Ground state of 17 particles with the Coulomb repulsion 1/r on a cone

17 identical classical particles lie on the cone z = ρ, ρ ≤ 1 (ρ is the distance from the z axis). Each of the 136 pairs adds v = 1/r, with r the straight-line distance. Enclose the lowest energy E₀ over all configurations.

Bounds, including the cost of any other n, are rounded outwards (lower ones down, upper ones up). Gaps come from the printed bounds.

The tangent in r² at r = 1.46 gives v ≥ 1.0273 − 0.16067r² (rounded outwards). All points lie in a ball of squared radius 1, so Σ_pairs r² ≤ 289, and E₀ ≥ 93.2. A regular 17-gon at ρ = 1 has the distances 0.367, 0.722, 1.053, 1.347, 1.596, 1.79, 1.924, 1.991. Unrounded, they give v = 2.721, 1.384, 0.9498, 0.7422, 0.6266, 0.5586, 0.5198, 0.5021, so E₀ ≤ 136.1.

The best of 600 numerical descents (point group C1), with its particles grouped by place on the meridian, and with distances and energies from the unrounded positions:
particles | ρ | z | azimuths φ (°) | nearest r | Σv within
1 | 0 | 0 | – | 0.643 | 0
3 | 0.455 | 0.455 | 60 180 300 | 0.643 | 3.80655
13 | 1 | 1 | 0 27 55 83 111 138 166 194 222 249 277 305 333 | 0.47 to 0.48 | 72.35021
Pairs between rows add 4.66205 (1 with 2), 9.19239 (1 with 3), 34.56840 (2 with 3). The total, verified and rounded up, gives E₀ ≤ 124.5796.

Let K(x, x′) = Σ_m K_m(s, s′) cos m(φ − φ′), s being the place on the meridian. If each K_m is a positive semidefinite form in a few functions of s, then Σ_ij K, with i = j included, is a sum of squares. Subtracting it and sharing the one-body terms among the pairs gives E₀ ≥ 136 min [v − 2K(x, x′) + W(x) + W(x′)] with W = −K(x, x)/16. With functions adapted to the trial configuration above, a semidefinite program picks K at sampled positions, and the minimum is then bounded rigorously on small cells that cover all positions. Its dual, the relaxed optimum, is a pair distribution that no configuration need have. The table gives its (uncertified) particle count and mean z in zones cut midway between the rows above. Gaps are relative to 17a|v′(a)| = 35.7, with a = 0.476 the median nearest distance.
functions for m = 0, 1, … | relaxed optimum | lower bound | gap | seconds
3 2 1 1 | 1.41 at ≈0, 0.1 at 0.41, 15.49 at 1 | 112.7 | 33% | 5.7
4 3 2 1 1 1 | 1.62 at ≈0, 1.28 at 0.49, 14.1 at 1 | 119.86 | 13% | 4.8
6 4 4 3 2 2 1 1 1 | 1 at ≈0, 2.54 at 0.43, 13.46 at 1 | 124.019 | 1.6% | 5.2
8 6 6 5 4 4 3 3 2 1 1 1 1 | 1 at ≈0, 3 at 0.46, 13 at 1 | 124.5688 | 0.030% | 9.4
11 9 8 7 7 6 6 5 4 4 3 3 2 2 1 1 1 1 | 1 at ≈0, 3 at 0.46, 13 at 1 | 124.5701 | 0.027% | 9.3

A harmonic costs nothing on a thin ring where its own sum vanishes. On the trial's largest row, the unrounded angles give Σ_ij cos m(φ − φ′) = 7×10⁻⁹, 0, 0.01, 2×10⁻⁷, 0, 4×10⁻⁵, 0.0001, 0, 6×10⁻⁷, 0.09, 2×10⁻⁹, 9×10⁻⁷, 168.7, 2×10⁻⁶ for m = 1 to 14. Most of the best kernel's gap of 0.0095 is lost in passing from sampled positions to whole cells.

The number n of particles with z < 0.71875 is 4 in the trial and 4 in the best kernel's relaxed optimum. Once n is fixed, pairs with two, one or no particles there can have separate minima. For n = 4 a new kernel gives 6 × 0.8658639 + 52 × 0.9290862 + 78 × 0.9110752 ≥ 124.5715. One more kernel is made for n = 0 to 3 together and one for n = 5 to 17 together (37 s in all), and each n takes the best bound from any kernel, the earlier ones included:
n | E, at least
0 to 1 | 126.6603
2 | 125.9683
3 | 125.0021
4 | 124.5715
5 | 125.2011
6 | 126.2767
7 to 17 | 127.4469
Every ground state thus has n = 4, and any other n costs at least 0.42 more. In all, 124.5715 ≤ E₀ ≤ 124.5796, a gap of 0.023% against the tangent's 88%.